Two strictly correlated electrons in a Gaussian dot with a power-law core

In the continuous plane, two electrons have a density ρ that is the sum of a part ∝ (1 + r²/4)⁻⁵, holding 0.25, and a part ∝ exp(−r²/4), holding 1.75. Pairs at distance d repel with w = 1/d − 1/√(d² + 4). V is the least mean repulsion of any plan, a joint distribution of the two positions with density ρ.

Bounds on the repulsion are rounded outwards (lower ones down, upper ones up). Gaps come from the printed numbers.

The distance is at most r₁ + r₂, with equality on opposite sides of the centre. Its mean is therefore at most ∫rρ ≈ 0.25·0.98175 + 1.75·1.7725 ≈ 3.3473, and as w is falling and convex, V ≥ w(∫rρ) ≥ 0.0422. Convexity also makes it best to match small radii with large ones, since swapping partners brings two distances closer together whenever one pair has both larger radii. With N(r) the mean number within r, the optimal plan has N(r₁) = t and N(r₂) = 2 − t, for t uniform in (0, 1). The two radii meet at r = 1.55.

To bound its energy, cut t into K equal slices. Since w is convex, a pair's mean repulsion in a slice is at least w at its mean distance (Jensen), and at most the chord of w there, drawn across all distances that the positions' ranges allow (w at the least, if they are unbounded). For K = 5, with the chords from unrounded radii:
t | inner radius | outer radius | mean distance | repulsion ≥ | ≤
0 to 0.2 | 0 to 0.564 | 2.95 to ∞ | 0.369 + 3.53 | 0.0282 | 0.0583
0.2 to 0.4 | 0.564 to 0.837 | 2.44 to 2.95 | 0.7054 + 2.677 | 0.0411 | 0.0436
0.4 to 0.6 | 0.837 to 1.08 | 2.09 to 2.44 | 0.958 + 2.26 | 0.0468 | 0.0486
0.6 to 0.8 | 1.08 to 1.31 | 1.80 to 2.09 | 1.193 + 1.943 | 0.0500 | 0.0515
0.8 to 1 | 1.31 to 1.55 | 1.55 to 1.80 | 1.4275 + 1.6730 | 0.0514 | 0.0529

Averaging over the slices, with the last upper bound standing for V in gap/V:
K | V ≥ | V ≤ | gap/V | time
1 | 0.0422 | 0.2508 | 476% | <0.01 s
2 | 0.0430 | 0.0857 | 98% | <0.01 s
5 | 0.04350 | 0.05098 | 17% | 0.01 s
20 | 0.04375 | 0.04444 | 1.6% | 0.03 s
100 | 0.043783 | 0.043839 | 0.13% | 0.2 s
500 | 0.0437873 | 0.0437930 | 0.013% | 0.8 s

The dual certificate is the Kantorovich potential u, with u′(r) = w′(r + f), where f is the partner's radius, and u(∞) = 0. Then u(r₁) + u(r₂) − w(d) is greatest on the plan, where it equals 0.1450, so V = ∫ρu − 0.1450. Uncertified values:
r | N(r) | f | w(r + f) | u(r) | u(f)
0.12 | 0.010 | 4.56 | 0.0172 | 0.1442 | 0.0180
0.27 | 0.049 | 3.79 | 0.0254 | 0.1421 | 0.0282
0.48 | 0.148 | 3.15 | 0.0342 | 0.1377 | 0.0415
0.71 | 0.302 | 2.662 | 0.0415 | 0.1311 | 0.0553
0.9 | 0.451 | 2.344 | 0.0459 | 0.1246 | 0.0662
1.1 | 0.620 | 2.06 | 0.0491 | 0.1170 | 0.0771
1.3 | 0.792 | 1.813 | 0.0510 | 0.1088 | 0.0871
1.4 | 0.877 | 1.70 | 0.0515 | 0.1046 | 0.0918
1.6 | 1.043 | 1.496 | 0.0517 | 0.0961 | 0.1006
1.9 | 1.271 | 1.226 | 0.0504 | 0.0835 | 0.1119
2.4 | 1.578 | 0.864 | 0.0451 | 0.0642 | 0.1259
3.1 | 1.840 | 0.501 | 0.0349 | 0.0427 | 0.1372